Choosing operators to bound an electron attachment energy: two O–O σ bonds and two lone pairs of trioxidane with its O1–O2–O3 angle at 95°

Trioxidane (H₂O₃, SMILES OOO, with its heavy atoms numbered from the left), with its O1–O2–O3 angle set to 95°. Bond lengths in Å: O1–O2, O2–O3 1.39. We keep 8 electrons in 6 atom-centred combinations of RHF/def2-SVP orbitals, and freeze the other 18. They are 1 = sp(O1→O2), 2 = sp(O2→O1), 3 = sp(O2→O3), 4 = sp(O3→O2), 5 = sp(O1), 6 = p(O1).

Let a_p and b_p remove an up and a down electron from orbital p, and E_pq = a_p†a_q + b_p†b_q. Then H = Σ h_pq E_pq + ½ Σ (pq|rs) (E_pq E_rs − δ_qr E_ps) is defined by these rounded integrals, with h_pq = h_qp and (pq|rs) = (qp|rs) = (rs|pq). Any others are set to zero. That can drop small repulsion integrals, apart from their mean field, which we add to h. With that and the rounding, this H is only a model of the active space. Energies are in millihartree.
h11 = −4870, h22 = −4112, h33 = −3877, h44 = −3052, h55 = −4756, h66 = −4473, h12 = −424, h13 = −51, h14 = −33, h15 = −318, h16 = −38, h23 = −262, h24 = −97, h25 = −96, h26 = −33, h34 = −448, h35 = 11, h36 = −65, h45 = −15, h46 = −40, h56 = −35
(11|11) = 950, (11|22) = 518, (11|33) = 410, (11|44) = 293, (11|55) = 743, (11|66) = 763, (22|22) = 985, (22|33) = 822, (22|44) = 410, (22|55) = 382, (22|66) = 408, (33|33) = 986, (33|44) = 519, (33|55) = 322, (33|66) = 344, (44|44) = 955, (44|55) = 254, (44|66) = 271, (55|55) = 902, (55|66) = 735, (66|66) = 798
(12|12) = 15, (13|13) = 2, (15|15) = 83, (16|16) = 57, (23|23) = 71, (24|24) = 2, (25|25) = 5, (26|26) = 2, (34|34) = 15, (36|36) = 2, (56|56) = 104
(11|12) = 17, (11|13) = −5, (11|14) = −3, (11|15) = 67, (11|23) = 25, (11|24) = 7, (11|25) = 8, (11|26) = 3, (11|34) = 3, (11|36) = 2, (11|45) = 3, (11|46) = 6, (22|12) = 17, (22|13) = 6, (22|15) = 57, (22|16) = 3, (22|23) = 34, (22|24) = 6, (22|25) = −38, (22|26) = 5, (22|34) = −6, (22|35) = −3, (22|36) = −2, (22|45) = −2, (22|46) = 3, (22|56) = 2, (33|12) = −5, (33|13) = 7, (33|15) = 41, (33|16) = 8, (33|23) = 35, (33|24) = 5, (33|25) = −34, (33|26) = 7, (33|34) = 16, (33|35) = −5, (33|36) = −15, (33|45) = −4, (33|46) = 2, (33|56) = 7, (44|13) = 8, (44|14) = −4, (44|15) = 20, (44|16) = 15, (44|23) = 25, (44|24) = −5, (44|25) = −10, (44|26) = 9, (44|34) = 15, (44|35) = −2, (44|36) = −4, (44|45) = −12, (44|56) = 20, (55|12) = −11, (55|13) = −6, (55|14) = −2, (55|23) = 16, (55|24) = 6, (55|25) = 21, (55|26) = 2, (55|34) = 3, (55|36) = −4, (55|45) = 6, (55|46) = 4, (66|13) = −6, (66|15) = 21, (66|23) = 17, (66|24) = 6, (66|25) = 12, (66|26) = 2, (66|34) = 3, (66|36) = −2, (66|45) = 4, (66|46) = 5
(12|15) = 13, (12|23) = 7, (12|36) = 4, (13|16) = 4, (13|56) = 4, (15|23) = 3, (15|25) = −9, (15|35) = −2, (15|36) = 3, (16|23) = 10, (16|34) = 3, (16|56) = 31, (23|24) = −2, (23|26) = 5, (23|34) = 7, (23|35) = −5, (23|36) = 2, (23|56) = 8, (26|56) = 3, (34|56) = 2, (35|56) = −3, (46|56) = 2

Let E₁ be the lowest energy of this finite-basis H for 8 electrons with total spin 0 (sector 1), and E₂ that for 9 electrons with total spin 1/2 (sector 2), in the same orbitals. To bound E₂ − E₁ we need both energies from both sides. ⟨H⟩ is linear in the moments γ_pq = ⟨E_pq⟩ and Γ(pq|rs) = ⟨E_pq E_rs⟩ − δ_qr γ_ps, the spin-free one- and two-electron reduced density matrices (RDMs). As H is real, we can take the state to be real, with γ_pq = γ_qp and Γ(pq|rs) = Γ(rs|pq) = Γ(qp|sr). Minimizing ⟨H⟩ over all values of the moments that meet a chosen set of necessary conditions is a semidefinite program, and gives a lower bound (the variational 2-RDM method, or bootstrap).

Our operators are the excitations E_pq, the triplet excitations M_pq = √6 b_p†a_q, the singlet pairs S_pq = b_q a_p + b_p a_q, the triplet pairs T_pq = √6 a_q a_p, the hole pairs S† and T†, and c_p = √2 a_p and c†. The square roots only clear fractions. Averaging a state over all directions of its spin leaves γ and Γ unchanged, so we always do so, for trial states too. Then γ and Γ determine the averages of our operators' products. Normal ordering gives
⟨E_pq†E_rs⟩ = δ_pr γ_qs + Γ(qp|rs)
⟨M_pq†M_rs⟩ = 3δ_pr γ_qs − Γ(qp|rs) − 2Γ(qs|rp)
⟨T_pq†T_rs⟩ = Γ(pr|qs) − Γ(ps|qr)
⟨c_p†c_q⟩ = γ_pq
For holes, replace γ_pq by 2δ_pq − γ_pq, and add 2δ_pq w_rs + 2δ_rs w_pq − δ_ps w_rq − δ_rq w_ps to each Γ(pq|rs), where w = δ − γ.

The N-representability conditions that we impose are:
- Sum rules, two for the number of electrons and one for the total spin: in sector 1, Σ γ_pp = 8, Σ_r Γ(pq|rr) = 7γ_pq and Σ_r Γ(pr|rq) = −2γ_pq, and in sector 2, Σ γ_pp = 9, Σ_r Γ(pq|rr) = 8γ_pq and Σ Γ(pq|qp) = −24.
- Box bounds: 0 ≤ γ_pp ≤ 2, 0 ≤ Γ(pp|qq) ≤ 4, and any other γ is within ±1 and Γ within ±2.
- ⟨A†A⟩ ≥ 0 for each single operator A above.
- The square O†O has ⟨O†O⟩ ≥ 0 for every real combination O of the operators in a chosen basis, so that their moment matrix ⟨A†B⟩ is positive semidefinite. It has a block for each type of operator, and the constant 1 counts as type E. Complete blocks give the P (S, T), Q (S†, T†) and G (E, M) conditions.

This H is small enough to diagonalize, so we do that first. To make a trial state for each sector, we take the main kets of its exact lowest state, and optimize and round their amplitudes. Each trial state, which we don't normalize, gives an upper bound. In its kets, pq creates the singlet pair a_p†b_q† + a_q†b_p†, pp creates a_p†b_p†, and a lone p creates a_p†.
ψ₁ = 100|12 34 55 66⟩ + 77|12 33 55 66⟩ + 77|22 34 55 66⟩ + 73|12 44 55 66⟩ + 72|11 34 55 66⟩ + 66|22 44 55 66⟩ + 64|11 33 55 66⟩ + 54|22 33 55 66⟩ + 48|11 44 55 66⟩ − 14|11 33 46 55⟩ − 13|12 33 46 55⟩ + 9|11 36 44 55⟩ + 9|12 36 44 55⟩ − 7|22 33 46 55⟩ − 6|14 22 55 66⟩ − 5|11 22 34 66⟩ − 5|11 22 44 66⟩ − 5|11 25 44 66⟩ − 5|13 22 55 66⟩ − 5|14 33 55 66⟩ + 5|22 36 44 55⟩ − 5|24 33 55 66⟩ − 4|11 25 34 66⟩ + 4|14 23 55 66⟩ − 4|15 22 33 66⟩ − 3|11 22 33 66⟩ − 3|11 22 34 55⟩ − 3|11 22 44 55⟩ − 3|15 22 34 66⟩ + |12 33 45 66⟩ − |12 35 44 66⟩ + |23 44 55 66⟩
Its energy is U₁ ≈ −21473.712, and its correlation energy, counted from the determinant of its most occupied natural orbitals, is 70. The orbitals hold 0.98, 1.02, 1.03, 0.99, 2.00 and 1.98 electrons.

ψ₂ = 50|11 33 55 66 4⟩ + 50|12 33 55 66 4⟩ − 48|12 44 55 66 3⟩ − 41|11 44 55 66 3⟩ − 31|22 44 55 66 3⟩ + 28|22 33 55 66 4⟩ − 14|22 34 55 66 1⟩ + 13|11 34 55 66 2⟩ − 11|22 44 55 66 1⟩ + 10|11 44 55 66 2⟩ + 8|11 33 55 66 2⟩ − 8|22 33 55 66 1⟩ + 5|11 33 44 55 6⟩ − 5|13 22 55 66 4⟩ + 4|12 33 44 55 6⟩ − 4|15 22 33 66 4⟩ − 4|23 44 55 66 1⟩ − 3|11 22 55 66 4⟩ + 3|11 23 55 66 4⟩ + 3|11 25 33 66 4⟩ + 3|15 22 44 66 3⟩ + 3|24 33 55 66 1⟩ − 2|11 33 46 55 2⟩ + 2|11 36 44 55 2⟩ + 2|22 33 44 55 6⟩ − 2|22 36 44 55 1⟩ + |11 22 44 66 3⟩ + |11 23 44 66 5⟩ + |22 33 46 55 1⟩
Its energy is U₂ ≈ −21113.486, and its correlation energy, counted from the determinant of its most occupied natural orbitals, is 36. The orbitals hold 1.18, 0.88, 1.50, 1.44, 2.00 and 1.99 electrons, each rounded separately. We also solve each sector with complete blocks beforehand, and use those bounds and the exact energies to decide when to stop.

Each sector's gap is its U minus its lower bound, a gain is a rise of that bound, and the window on E₂ − E₁ is the sum of the two gaps. We use one basis for both sectors. We start with the operators that come nearest to annihilating ψ₁:
Block E: E51, E52, E53, E54, E56, E61, E62, E63, E64, E65
Block M: M51, M52, M53, M54, M55, M56, M61, M62, M63, M64, M65, M66
Block S†: S15†, S16†, S25†, S26†, S35†, S36†, S45†, S46†, S55†, S56†, S66†
Block T: T12, T34
Block T†: all but T13†, T14†, T23† and T24†
Block c†: c5†, c6†
The bounds are then −25436 and −24853.

At each step we look for single operators or groups of up to three that would rule out either sector's minimizer, and shortlist them by cheap estimates that use the trial states. We try each candidate by solving both sectors again, and keep the one that narrows the window most per operator. Those that we show or work through are picked afterwards: the winner, the best for each sector alone, and a sample that favours the better ones. We give each with the lowest eigenvalue that its block would have at each sector's minimizer. It can gain only where that is negative. Choices are made before rounding, and ties or very near ties are broken arbitrarily. Gains, losses and computed bounds follow from the rounded gaps, so a very small gain or loss shows as zero. Moments, matrix entries, weights and other diagnostics are each rounded from unrounded values, so they can disagree in the last digits, or show as zero when small. Numbers are computed in floating point unless they are called proved. Proved bounds are rounded outwards, and their differences come from the printed numbers. By the minimizer we mean the optimal moments, taken near their analytic centre if they aren't unique.

The dual solution is a certificate: it writes ⟨H⟩ as the bound plus nonnegative terms, such as weighted squares. A term's slack is its value in ψ, so the slacks add up to the gap and show where the bound, or ψ, falls short. In a tight certificate, an operator's square can therefore have a large weight only if the operator nearly annihilates ψ. A certificate's split into squares isn't unique, so squares that we quote in different places can come from different splits.

Step 1. The gaps are 3962 and 3740. We try 24 candidates, and show 8.
Sector 1. Slack in each block or other part of the certificate, leaving out any that rounds to zero: box bounds 3250, single operators 701, E 1, M 1, S† 4, T† 5.
Sector 1. The off-diagonal moments that lower the minimizer's energy most, relative to ψ₁, are γ15 = 1 (0.01 in ψ₁; coefficient −636 in ⟨H⟩, counting every term with this moment), γ23 = 1 (0.04 in ψ₁; coefficient −524 in ⟨H⟩), Γ(11|15) = −2 (0.02 in ψ₁; coefficient 134 in ⟨H⟩) and γ24 = 1 (0.00 in ψ₁; coefficient −194 in ⟨H⟩).
Sector 2. Slack by part: box bounds 3402, single operators 332, M 1, S† 3, T† 2.
Sector 2. Terms with most slack, taking at most one from each block: 692(1 − γ34) has 333; 83(2 − Γ(15|44)) has 171.
The minimizer in sector 1 has γ25 = 1 (0.00 in ψ₁; coefficient −192 in ⟨H⟩), Γ(25|54) = −1.00 (0.00 in ψ₁; coefficient 0 in ⟨H⟩), γ45 = 1 (0.01 in ψ₁; coefficient −30 in ⟨H⟩), γ22 = 1.20, γ24 = 1, γ44 = 1.20, Γ(25|52) = −1.20 and Γ(45|54) = −1.20. For O = E52 + E54 − 1,
⟨O†O⟩ = [γ22 + Γ(25|52)] + [γ44 + Γ(45|54)] + 1 + 2[γ24 + Γ(25|54)] − 2γ25 − 2γ45 = 0.00 + 0.00 + 1.00 + 0.00 − 2.00 − 2.00 = −3.00, against 1.0 in ψ₁.
add | eigenvalue in sector 1 | in sector 2 | gain in sector 1 | in sector 2
1 | −1.8 | −1.5 | 271 | 182
E33 | −4.7 | −4.3 | 278 | 251
E44 | −4.4 | −4.7 | 349 | 285
M23 | −11 | −12 | 122 | 160
M32, M33 | −15 | −16 | 163 | 190
S11† | −10 | −11 | 498 | 457
c1†, c2† | −1.6 | −1.4 | 296 | 213
c1†, c2†, c4† | −2.7 | −2.3 | 501 | 421
We keep S11†, which puts a singlet pair into sp(O1→O2).

Step 2. The gaps are 3464 and 3283. We try 23 candidates, and show 6.
Sector 1. Terms with most slack: 72(2 + Γ(12|51)) has 142; 71(2 + Γ(23|23)) has 142.
The minimizer in sector 2 has Γ(33|36) = 2 (0.04 in ψ₂; coefficient −30 in ⟨H⟩) and Γ(23|35) = 2 (−0.05 in ψ₂; coefficient −10 in ⟨H⟩). For A = M33, B = M52 and C = M63,
⟨A†A⟩ = 3γ33 − 3Γ(33|33) = 1.20
⟨A†B⟩ = −2Γ(23|35) − Γ(25|33) = −6, ⟨B†B⟩ = 3γ22 − 2Γ(22|55) − Γ(25|52) = 0.00
⟨A†C⟩ = −3Γ(33|36) = −6, ⟨B†C⟩ = −2Γ(23|65) − Γ(25|63) = 0.00, ⟨C†C⟩ = 3γ33 − 2Γ(33|66) − Γ(36|63) = 0.00
So O = A + 0.8B + 0.8C has ⟨O†O⟩ = −18, against 1.2 in ψ₂.
add | eigenvalue 1 | eigenvalue 2 | gain 1 | gain 2
E33 | −4.3 | −4.1 | 186 | 206
E55 | −2.8 | −2.6 | 258 | 209
E66 | −3.7 | −2.8 | 321 | 234
M22, M32, M42 | −16 | −19 | 297 | 332
M33 | −10 | −12 | 105 | 126
S12† | −9.0 | −8.9 | 196 | 220
We keep E66, which counts the electrons in p(O1). The new certificate in sector 1 has E66 in the square of E63 + 0.91 E51 − 0.84 E66 + 0.39 E52 + …, with weight 45, and its cross terms with E66 supply −76 of the coefficient −130 of γ36 in ⟨H⟩.

Step 3. The gaps are 3143 and 3049. We try 25 candidates, and show 7.
The minimizer in sector 1 has Γ(22|35) = 2 (−0.01 in ψ₁; coefficient −6 in ⟨H⟩), Γ(35|44) = −1.99 (−0.01 in ψ₁; coefficient −4 in ⟨H⟩), Γ(22|44) = 1.99 (1.04 in ψ₁), γ22 = 1.22, γ33 = 1.20, γ44 = 1.19, Γ(22|22) = 0.43, Γ(35|53) = −1.20 and Γ(44|44) = 0.39. For O = E53 − 0.8 E22 + 0.8 E44,
⟨O†O⟩ = [γ33 + Γ(35|53)] + 0.64[γ22 + Γ(22|22)] + 0.64[γ44 + Γ(44|44)] − 1.6Γ(22|35) + 1.6Γ(35|44) − 1.28Γ(22|44) = 0.00 + 1.06 + 1.01 − 3.20 − 3.18 − 2.55 = −6.86, against 0.44 in ψ₁.
add | eigenvalue 1 | eigenvalue 2 | gain 1 | gain 2
E11 | −3.9 | −4.0 | 160 | 211
E22, E44 | −7.4 | −7.6 | 410 | 403
E23, E32 | −7.4 | −7.5 | 443 | 394
E23, E32, E43 | −8.7 | −8.7 | 577 | 506
E33 | −4.0 | −3.8 | 128 | 141
M23 | −12 | −12 | 152 | 157
S12† | −11 | −11 | 326 | 364
We keep S12†, which puts a singlet pair into sp(O1→O2) and sp(O2→O1).

Step 4. The gaps are 2817 and 2685. We try 23 candidates, and show 5.
The minimizer in sector 1 has γ24 = 1 (0.00 in ψ₁; coefficient −194 in ⟨H⟩), γ23 = 1 (0.04 in ψ₁; coefficient −524 in ⟨H⟩), γ22 = 1.19, γ33 = 1.22, γ34 = 1 and γ44 = 1.19. For O = c2† + c3† + c4†,
⟨O†O⟩ = [2 − γ22] + [2 − γ33] + [2 − γ44] − 2γ23 − 2γ24 − 2γ34 = 0.81 + 0.78 + 0.81 − 2.00 − 2.00 − 2.00 = −3.60, against 1.0 in ψ₁.
add | eigenvalue 1 | eigenvalue 2 | gain 1 | gain 2
E44 | −4.9 | −5.0 | 279 | 277
S23† | −3.9 | −5.1 | 32 | 63
S23†, S33†, S34† | −15 | −16 | 167 | 194
T14† | −6.0 | −8.4 | 29 | 13
c2†, c3†, c4† | −1.4 | −1.4 | 413 | 401
We keep E44, which counts the electrons in sp(O3→O2). To see why E44 and E66 go together, note that E44|12 34 55 66⟩ = 0.5 E66|12 34 55 66⟩. So this ket of ψ₁ is annihilated by E44 − 0.5 E66. Its square averages to 0.38 in ψ₁, against 1.4 for E44 alone. The new certificate in sector 1 has E44 in the square of E52 + 0.95 E44 − 0.88 E51 − 0.66 E66 − 0.42 E54 + …, with weight 25, and its cross terms with E44 supply −20 of the coefficient −24 of Γ(44|45) in ⟨H⟩.

Step 5. The gaps are 2538 and 2408. We try 24 candidates, and show 6.
Sector 1. Off the diagonal, the energy is lowered most by γ23 = 1 (0.04 in ψ₁; coefficient −524 in ⟨H⟩), γ24 = 1 (0.00 in ψ₁; coefficient −194 in ⟨H⟩) and γ15 = 0.24 (0.01 in ψ₁; coefficient −636 in ⟨H⟩).
The minimizer in sector 1 has Γ(23|34) = −2 (0.03 in ψ₁; coefficient 14 in ⟨H⟩), Γ(23|43) = −2 (0.02 in ψ₁; coefficient 14 in ⟨H⟩), Γ(23|23) = −2 (0.00 in ψ₁; coefficient 71 in ⟨H⟩), γ22 = 1.20, γ33 = 1.20, Γ(23|32) = −0.39 and Γ(34|43) = −0.42. For O = E23 + E32 + E43,
⟨O†O⟩ = [γ33 + Γ(23|32)] + [γ22 + Γ(23|32)] + [γ33 + Γ(34|43)] + 2Γ(23|23) + 2Γ(23|34) + 2Γ(23|43) = 0.81 + 0.81 + 0.78 − 4.00 − 4.00 − 4.00 = −9.60, against 2.7 in ψ₁.
add | eigenvalue 1 | eigenvalue 2 | gain 1 | gain 2
E12, E21, E32 | −8.2 | −8.2 | 492 | 405
E23, E32, E43 | −8.6 | −8.7 | 519 | 479
E32 | −4.9 | −4.8 | 171 | 135
M33 | −13 | −13 | 116 | 114
S22† | −11 | −10 | 176 | 152
T14† | −5.7 | −7.9 | 28 | 14
We keep E23, E32 and E43. Note that E43|12 33 55 66⟩ = 0.5 E66|12 34 55 66⟩. These kets have amplitudes 77 and 100 in ψ₁, so they cancel in E43 − 0.39 E66. Its square averages to 0.74 in ψ₁, against 1.6 for E43 alone. The new certificate in sector 1 has E43 in the square of E43 − 0.69 E66 − 0.17 E65 + 0.12 E32 + …, with weight 61, and its cross terms with E43 supply all of the coefficient 14 of Γ(23|43) in ⟨H⟩.

Step 6. The gaps are 2019 and 1929. We try 22 candidates, and show 7.
Sector 2. Terms with most slack: 520(1 − γ34) has 251; the square of E52 − 0.83 E66 + 0.7 E63 + 0.66 E51 + … with weight 64 has 183.
The minimizer in sector 2 has Γ(12|23) = −2 (−0.13 in ψ₂; coefficient 14 in ⟨H⟩), Γ(12|32) = −2 (−0.04 in ψ₂; coefficient 14 in ⟨H⟩), Γ(12|21) = −0.85 (0.49 in ψ₂; coefficient 15 in ⟨H⟩), γ22 = 1, γ33 = 1.50, Γ(23|23) = −0.47 and Γ(23|32) = −0.50. For O = E12 + 0.7 E32 + 0.6 E23,
⟨O†O⟩ = [γ22 + Γ(12|21)] + 0.49[γ22 + Γ(23|32)] + 0.36[γ33 + Γ(23|32)] + 1.4Γ(12|23) + 1.2Γ(12|32) + 0.84Γ(23|23) = 0.15 + 0.25 + 0.36 − 2.80 − 2.40 − 0.39 = −4.83, against 1.5 in ψ₂.
add | eigenvalue 1 | eigenvalue 2 | gain 1 | gain 2
E12 | −4.0 | −4.2 | 188 | 213
E21 | −3.6 | −3.5 | 194 | 169
E31 | −3.7 | −3.3 | 108 | 58
E34 | −3.3 | −3.4 | 143 | 190
M21, M22 | −10 | −9.4 | 141 | 99
M22, M42 | −6.2 | −12 | 61 | 64
c1†, c2†, c4† | −1.4 | −1.5 | 292 | 440
We keep E12, which moves an electron from sp(O2→O1) to sp(O1→O2).

Step 7. The gaps are 1831 and 1716. We try 21 candidates, and show 7.
Sector 1. Terms with most slack: the square of T23† with weight 126 has 176; the square of E66 − 0.65 E63 − 0.59 E52 − 0.43 E12 + … with weight 74 has 148; the square of S11† − 0.08 S15† + 0.07 S55† + 0.06 S66† + … with weight 151 has 127.
Sector 1. Off the diagonal, the energy is lowered most by γ24 = 1 (0.00 in ψ₁; coefficient −194 in ⟨H⟩), γ23 = 0.35 (0.04 in ψ₁; coefficient −524 in ⟨H⟩) and Γ(23|33) = −2 (0.02 in ψ₁; coefficient 70 in ⟨H⟩).
The minimizer in sector 1 has Γ(11|35) = −2 (−0.01 in ψ₁; coefficient 0 in ⟨H⟩) and Γ(11|45) = −2 (0.01 in ψ₁; coefficient 6 in ⟨H⟩). For A = E11, B = E53 and C = E54,
⟨A†A⟩ = γ11 + Γ(11|11) = 1.27
⟨A†B⟩ = Γ(11|35) = −2, ⟨B†B⟩ = γ33 + Γ(35|53) = 0.02
⟨A†C⟩ = Γ(11|45) = −2, ⟨B†C⟩ = γ34 + Γ(35|54) = −0.01, ⟨C†C⟩ = γ44 + Γ(45|54) = 0.16
So O = A + 0.9B + 0.8C has ⟨O†O⟩ = −5.4, against 1.3 in ψ₁.
add | eigenvalue 1 | eigenvalue 2 | gain 1 | gain 2
E11 | −4.9 | −4.7 | 262 | 221
E22 | −4.1 | −3.9 | 250 | 177
E33 | −4.6 | −4.6 | 201 | 171
E34 | −3.2 | −3.1 | 145 | 215
S22† | −9.4 | −9.2 | 159 | 124
T14† | −3.4 | −7.7 | 17 | 15
c1†, c3†, c4† | −1.3 | −1.3 | 263 | 347
We keep E11, which counts the electrons in sp(O1→O2). The operator E11 − E12 takes an electron from the antibonding combination of sp(O1→O2) and sp(O2→O1), φ1 − φ2 (where φ_p is orbital p), which holds only 0.05 electrons. So its square averages to only 0.13 in ψ₁, against 1.3 for E11 alone. The new certificate in sector 1 has E11 in the square of E12 − 0.81 E11 + 0.29 E51 + 0.21 E52 + …, with weight 189, and its cross terms with E11 supply −305 of the coefficient −848 of γ12 in ⟨H⟩.

Step 8. The gaps are 1569 and 1495. We try 21 candidates, and show 7.
The minimizer in sector 1 has Γ(22|23) = 2 (0.03 in ψ₁; coefficient 68 in ⟨H⟩), γ22 = 1, γ23 = 0.41, γ33 = 1.13, Γ(22|22) = 0, Γ(23|23) = −0.55 and Γ(23|32) = −0.13. For O = E22 − 0.8 E23 − 0.7 E32,
⟨O†O⟩ = [γ22 + Γ(22|22)] + 0.64[γ33 + Γ(23|32)] + 0.49[γ22 + Γ(23|32)] − 1.6[γ23 + Γ(22|23)] − 1.4Γ(22|23) + 1.12Γ(23|23) = 1.00 + 0.64 + 0.43 − 3.86 − 2.80 − 0.62 = −5.21, against 1.8 in ψ₁.
add | eigenvalue 1 | eigenvalue 2 | gain 1 | gain 2
E21 | −3.0 | −3.0 | 80 | 133
E22 | −4.8 | −4.6 | 321 | 209
E31 | −3.7 | −3.8 | 176 | 90
E34 | −3.4 | −3.5 | 133 | 231
M22, M23, M33 | −12 | −13 | 129 | 111
T14† | −2.2 | −7.1 | 12 | 12
T23† | −5.0 | −5.1 | 181 | 159
We keep E22, which counts the electrons in sp(O2→O1). Note that E22|12 34 55 66⟩ = 0.5 E66|12 34 55 66⟩. So this ket of ψ₁ is annihilated by E22 − 0.5 E66. Its square averages to 0.37 in ψ₁, against 1.4 for E22 alone. The new certificate in sector 1 has E22 in the square of E22 − 0.47 E44 − 0.31 E11 − 0.25 E66 + …, with weight 152.

Step 9. The gaps are 1248 and 1286. We try 22 candidates, and show 8.
Sector 2. Slack by part: box bounds 869, single operators 104, E 305, S† 6, T† 2.
Sector 2. Terms with most slack: 577(1 − γ34) has 278; the square of E22 + 0.71 E63 − 0.6 E44 − 0.57 E66 + … with weight 63 has 145; 37(2 − Γ(14|55)) has 84.
Sector 2. Off the diagonal, the energy is lowered most by γ34 = 1 (0.52 in ψ₂; coefficient −896 in ⟨H⟩), γ24 = 1 (0.14 in ψ₂; coefficient −194 in ⟨H⟩) and γ23 = 0.22 (−0.08 in ψ₂; coefficient −524 in ⟨H⟩).
The minimizer in sector 1 has Γ(34|34) = −2 (0.36 in ψ₁; coefficient 15 in ⟨H⟩), γ33 = 1.16, γ44 = 1.15, γ66 = 1.65, Γ(34|43) = 0.51, Γ(34|66) = 2.00 and Γ(66|66) = 1.32. For O = E34 + E43 − 0.8 E66,
⟨O†O⟩ = [γ44 + Γ(34|43)] + [γ33 + Γ(34|43)] + 0.64[γ66 + Γ(66|66)] + 2Γ(34|34) − 3.2Γ(34|66) = 1.66 + 1.67 + 1.90 − 4.00 − 6.40 = −5.17, against 0.38 in ψ₁.
add | eigenvalue 1 | eigenvalue 2 | gain 1 | gain 2
1 | −0.24 | −0.12 | 87 | 71
E14 | −3.5 | −2.8 | 50 | 49
E33 | −1.9 | −0.79 | 257 | 96
E34 | −3.5 | −3.6 | 219 | 294
E42 | −4.8 | −4.8 | 135 | 133
M36 | −5.7 | −6.1 | 10 | 29
S13† | −5.4 | −5.6 | 64 | 70
T14† | −1.9 | −6.8 | 12 | 12
We keep E34, which moves an electron from sp(O3→O2) to sp(O2→O3).

Step 10. The gaps are 1029 and 992. We try 22 candidates, and show 5.
The minimizer in sector 1 has Γ(12|33) = −0.16 (0.98 in ψ₁; coefficient −10 in ⟨H⟩) and Γ(11|33) = 1.67 (1.04 in ψ₁). For A = E11, B = E33 and C = E12,
⟨A†A⟩ = γ11 + Γ(11|11) = 1.64
⟨A†B⟩ = Γ(11|33) = 1.67, ⟨B†B⟩ = γ33 + Γ(33|33) = 1.50
⟨A†C⟩ = γ12 + Γ(11|12) = 1.60, ⟨B†C⟩ = Γ(12|33) = −0.16, ⟨C†C⟩ = γ22 + Γ(12|21) = 1.69
So O = A − 0.8B − 0.7C has ⟨O†O⟩ = −1.7, against 0.50 in ψ₁.
add | eigenvalue 1 | eigenvalue 2 | gain 1 | gain 2
E33 | −1.5 | −1.0 | 342 | 232
M35 | −6.0 | −6.2 | 14 | 13
S13† | −5.0 | −5.3 | 48 | 54
T14† | −2.7 | −6.3 | 16 | 10
c1†, c3†, c4† | −1.1 | −1.3 | 208 | 232
We keep E33, which counts the electrons in sp(O2→O3). The operator E33 − E34 takes an electron from the antibonding combination of sp(O2→O3) and sp(O3→O2), φ3 − φ4, which holds only 0.06 electrons. So its square averages to only 0.13 in ψ₁, against 1.4 for E33 alone. The new certificate in sector 1 has E33 in the square of E33 − 0.63 E44 + 0.48 E43 − 0.41 E34 + …, with weight 189, and its cross terms with E33 supply −156 of the coefficient −896 of γ34 in ⟨H⟩.

Step 11. The gaps are 687 and 760. We try 22 candidates, and show 6.
Sector 1. Off the diagonal, the energy is lowered most by γ24 = 1.00 (0.00 in ψ₁; coefficient −194 in ⟨H⟩), γ23 = 0.33 (0.04 in ψ₁; coefficient −524 in ⟨H⟩), γ13 = 1.00 (0.00 in ψ₁; coefficient −102 in ⟨H⟩) and γ14 = 1.00 (−0.03 in ψ₁; coefficient −66 in ⟨H⟩).
The minimizer in sector 2 has Γ(12|12) = −2 (0.34 in ψ₂; coefficient 15 in ⟨H⟩), Γ(12|22) = 1.03 (0.38 in ψ₂; coefficient 34 in ⟨H⟩), γ11 = 1.41, γ12 = 0.99, γ22 = 1.03, Γ(12|21) = 0.14 and Γ(22|22) = 0.07. For O = E21 + 0.9 E12 − 0.9 E22,
⟨O†O⟩ = [γ11 + Γ(12|21)] + 0.81[γ22 + Γ(12|21)] + 0.81[γ22 + Γ(22|22)] + 1.8Γ(12|12) − 1.8[γ12 + Γ(12|22)] − 1.62Γ(12|22) = 1.55 + 0.95 + 0.89 − 3.60 − 3.64 − 1.67 = −5.52, against 1.4 in ψ₂.
add | eigenvalue 1 | eigenvalue 2 | gain 1 | gain 2
E13 | −4.3 | −4.0 | 128 | 84
E14 | −4.0 | −2.7 | 58 | 50
E15 | −2.4 | −2.5 | 23 | 21
E21 | −3.0 | −3.3 | 119 | 183
E31 | −3.2 | −4.4 | 111 | 67
c1†, c2†, c4† | −1.0 | −1.2 | 151 | 224
We keep E21, which moves an electron from sp(O1→O2) to sp(O2→O1). The operator E21 − 1.2 E22 takes an electron from the antibonding combination of sp(O1→O2) and sp(O2→O1), φ1 − 1.2φ2, which holds only 0.10 electrons. So its square averages to only 0.24 in ψ₂, against 1.7 for E21 alone. The new certificate in sector 2 has E21 in the square of E21 − 0.67 E22 + 0.47 E11 + 0.38 E51 + …, with weight 111, and its cross terms with E21 supply −148 of the coefficient −848 of γ12 in ⟨H⟩.

Step 12. The gaps are 568 and 577. We try 22 candidates, and show 9.
The minimizer in sector 1 has Γ(24|44) = 2 (0.01 in ψ₁; coefficient −10 in ⟨H⟩), γ24 = 1 (0.00 in ψ₁; coefficient −194 in ⟨H⟩), γ22 = 1.02, γ44 = 1.02, Γ(24|42) = −1.02 and Γ(44|44) = 0.28. For O = E42 − 0.8 E44,
⟨O†O⟩ = [γ22 + Γ(24|42)] + 0.64[γ44 + Γ(44|44)] − 1.6[γ24 + Γ(24|44)] = 0.00 + 0.83 − 4.80 = −3.97, against 1.4 in ψ₁.
add | eigenvalue 1 | eigenvalue 2 | gain 1 | gain 2
E24 | −4.4 | −4.9 | 108 | 60
E24, E42 | −7.4 | −8.2 | 253 | 134
E31 | −3.6 | −4.6 | 100 | 61
E41 | −3.9 | −2.7 | 43 | 40
E42 | −4.8 | −4.8 | 122 | 84
M36 | −5.0 | −5.2 | 4 | 4
S33† | −5.3 | −5.6 | 8 | 8
T14† | −2.6 | −6.8 | 17 | 12
c1†, c2†, c4† | −1.0 | −1.1 | 119 | 125
We keep E42, which moves an electron from sp(O2→O1) to sp(O3→O2).

Step 13. The gaps are 446 and 493. We try 20 candidates, and show 9.
Sector 1. Terms with most slack: the square of E32 + 0.89 E23 − 0.59 E42 − 0.31 E64 + … with weight 44 has 82; 24(2 − Γ(11|13)) has 48; 41(1 − γ14) has 42.
The minimizer in sector 1 has Γ(13|22) = 2 (−0.02 in ψ₁; coefficient 12 in ⟨H⟩), Γ(13|44) = −1.23 (0.01 in ψ₁; coefficient 16 in ⟨H⟩), γ11 = 0.97, γ22 = 1.06, γ44 = 0.99, Γ(13|31) = −0.80, Γ(22|22) = 0.34, Γ(22|44) = 1.09 and Γ(44|44) = 0.26. For O = E31 − 0.8 E22 + 0.6 E44,
⟨O†O⟩ = [γ11 + Γ(13|31)] + 0.64[γ22 + Γ(22|22)] + 0.36[γ44 + Γ(44|44)] − 1.6Γ(13|22) + 1.2Γ(13|44) − 0.96Γ(22|44) = 0.17 + 0.90 + 0.45 − 3.20 − 1.48 − 1.05 = −4.21, against 0.92 in ψ₁.
add | eigenvalue 1 | eigenvalue 2 | gain 1 | gain 2
E13 | −4.3 | −4.2 | 115 | 77
E24 | −2.6 | −2.7 | 131 | 50
E25 | −1.6 | −1.6 | 15 | 12
E31 | −3.6 | −4.6 | 99 | 69
E36 | −2.4 | −2.5 | 17 | 17
M11 | −0.030 | −3.1 | 2 | 15
M36 | −5.0 | −5.3 | 4 | 4
S33† | −5.3 | −5.6 | 9 | 9
c1†, c2†, c4† | −0.61 | −0.90 | 75 | 102
We keep E13, which moves an electron from sp(O2→O3) to sp(O1→O2). The new certificate in sector 1 has E13 in the square of E52 + 0.73 E13 − 0.59 E66 + 0.19 E44 + …, with weight 47, and its cross terms with E13 supply 13 of the coefficient 16 of Γ(13|44) in ⟨H⟩.

Step 14. The gaps are 331 and 416. We try 24 candidates, and show 7.
Sector 1. Off the diagonal, the energy is lowered most by γ23 = 0.35 (0.04 in ψ₁; coefficient −524 in ⟨H⟩), γ24 = 0.41 (0.00 in ψ₁; coefficient −194 in ⟨H⟩), γ14 = 1.00 (−0.03 in ψ₁; coefficient −66 in ⟨H⟩) and γ13 = 0.49 (0.00 in ψ₁; coefficient −102 in ⟨H⟩).
Sector 2. Slack by part: box bounds 175, single operators 9, E 221, M 1, S† 7, T† 3.
The minimizer in sector 2 has Γ(13|61) = −2 (−0.03 in ψ₂; coefficient 8 in ⟨H⟩), γ11 = 1.27, Γ(13|31) = −0.75 and Γ(16|61) = −1.26. For O = E61 + 0.9 E31,
⟨O†O⟩ = [γ11 + Γ(16|61)] + 0.81[γ11 + Γ(13|31)] + 1.8Γ(13|61) = 0.01 + 0.42 − 3.60 = −3.17, against 0.20 in ψ₂.
add | eigenvalue 1 | eigenvalue 2 | gain 1 | gain 2
E14 | −2.8 | −2.9 | 86 | 45
E16 | −0.0092 | −1.6 | 0 | 16
E31 | −2.7 | −3.3 | 112 | 71
S14, S44 | −2.4 | −3.1 | 2 | 13
S13† | −4.5 | −4.8 | 28 | 30
T23† | −0.84 | −1.6 | 59 | 80
T23†, T24† | −2.0 | −3.9 | 103 | 135
We keep E31, which moves an electron from sp(O1→O2) to sp(O2→O3). The operator E31 − E32 takes an electron from the antibonding combination of sp(O1→O2) and sp(O2→O1), φ1 − φ2, which holds only 0.05 electrons. So its square averages to only 0.047 in ψ₁, against 0.49 for E31 alone. The new certificate in sector 1 has E31 in the square of E31 − 0.79 E32 − 0.39 E34 + 0.28 E66 + …, with weight 94, and its cross terms with E31 supply −149 of the coefficient −848 of γ12 in ⟨H⟩.

Step 15. The gaps are 219.4 and 345. We try 23 candidates, and show 11.
The minimizer in sector 1 has Γ(24|24) = −2 (0.00 in ψ₁; coefficient 2 in ⟨H⟩), γ22 = 1.11, γ44 = 1.05 and Γ(24|42) = −0.49. For O = E24 + E42,
⟨O†O⟩ = [γ44 + Γ(24|42)] + [γ22 + Γ(24|42)] + 2Γ(24|24) = 0.56 + 0.62 − 4.00 = −2.82, against 1.0 in ψ₁.
add | eigenvalue 1 | eigenvalue 2 | gain 1 | gain 2
E14 | −2.7 | −2.8 | 30.7 | 37
E24 | −2.5 | −2.7 | 73.9 | 75
E25 | −1.6 | −1.7 | 16.4 | 11
E35 | −1.6 | −1.6 | 8.6 | 9
E36 | −2.4 | −2.4 | 19.4 | 16
E41 | −3.9 | −2.8 | 76.4 | 36
M25 | −4.8 | −5.1 | 9.1 | 10
S13, S22, S55 | −3.7 | −3.3 | 13.3 | 11
S22, S55 | −2.0 | −1.6 | 5.8 | 4
S22† | −5.5 | −5.6 | 34.0 | 17
T23† | −0.51 | −1.1 | 31.3 | 76
We keep E24, which moves an electron from sp(O3→O2) to sp(O2→O1).

Step 16. The gaps are 145.5 and 270.0. We try 24 candidates, and show 6.
Sector 2. Terms with most slack: the square of E44 + 0.9 E51 + 0.78 E21 + 0.7 E12 + … with weight 33 has 77; the square of S14† with weight 68 has 17; 8.0(2 − Γ(14|44)) has 17.
The minimizer in sector 2 has γ22 = 1.19 (0.88 in ψ₂) and γ13 = 0.32 (0.09 in ψ₂; coefficient −102 in ⟨H⟩). For A = T12† and B = T23†,
⟨A†A⟩ = 6 − 3γ11 − 3γ22 + Γ(11|22) − Γ(12|21) = 0.00
⟨A†B⟩ = 3γ13 + Γ(12|23) − Γ(13|22) = 0.73, ⟨B†B⟩ = 6 − 3γ22 − 3γ33 + Γ(22|33) − Γ(23|32) = 0.89
So O = A − 0.6B has ⟨O†O⟩ = −0.56, against 0.27 in ψ₂.
add | eigenvalue 1 | eigenvalue 2 | gain 1 | gain 2
E14 | −2.3 | −3.1 | 22.2 | 23.1
E36 | −2.4 | −2.5 | 22.9 | 17.2
E41 | −2.9 | −3.2 | 19.4 | 24.1
S13† | −4.1 | −4.2 | 11.1 | 8.5
S22† | −5.4 | −5.5 | 27.7 | 15.8
T23† | −0.19 | −0.66 | 10.0 | 52.6
We keep T23†, which puts a triplet pair into sp(O2→O1) and sp(O2→O3).

With 18 operators added, the gaps are 135.5 and 217.4. We stop here to keep the program small. Complete blocks would leave 3.81 and 12.36. This is what each of the earlier choices is now worth:
operators | loss in sector 1 if removed | in sector 2
S11† | 283 | 291
E66 | 253 | 18.0
S12† | 42.6 | 46.0
E44 | 187 | 122
E23, E32, E43 | 958 | 982
E12 | 316 | 340
E11 | 183 | 94
E22 | 268 | 207
E34 | 274 | 395
E33 | 229 | 182
E21 | 95.5 | 141
E42 | 41.8 | 56.3
E13 | 53.8 | 63.7
E31 | 56.5 | 72.0
E24 | 52.6 | 52.0

The sum-of-squares certificate for the conditions that we chose, rounded to rational numbers and verified in exact arithmetic, proves E₁ ≥ −21609.3. These are some of its main squares:
weight | operator | slack
242 | E44 − 0.44 E33 + 0.41 E34 − 0.36 E43 + … | 18
194 | E22 + 0.59 E12 − 0.56 E11 − 0.46 E66 + … | 13
140 | E33 − 0.56 E11 − 0.41 E66 + 0.35 E51 + … | 7
96 | E32 + 0.4 E23 + 0.38 E42 − 0.35 E31 + … | 7

The sum-of-squares certificate for the conditions that we chose, rounded to rational numbers and verified in exact arithmetic, proves E₂ ≥ −21330.9. These are some of its main squares:
weight | operator | slack
340 | S15† + 0.22 S11† + 0.16 S12† + 0.05 S35† + … | 1
262 | E44 − 0.55 E33 + 0.46 E34 − 0.45 E43 + … | 30
170 | E22 + 0.77 E12 − 0.7 E11 − 0.42 E21 + … | 5
101 | E51 + 0.5 E12 − 0.5 E53 + 0.45 E21 + … | 23

With the trial states, we have proved −21609.3 ≤ E₁ ≤ −21473.7 and −21330.9 ≤ E₂ ≤ −21113.4, and so 142.8 ≤ E₂ − E₁ ≤ 495.9. In particular, sector 1 is the lower. This holds for this rounded H, and is not a bound for the real molecule. Our earlier diagonalization gave E₂ − E₁ ≈ 359.9.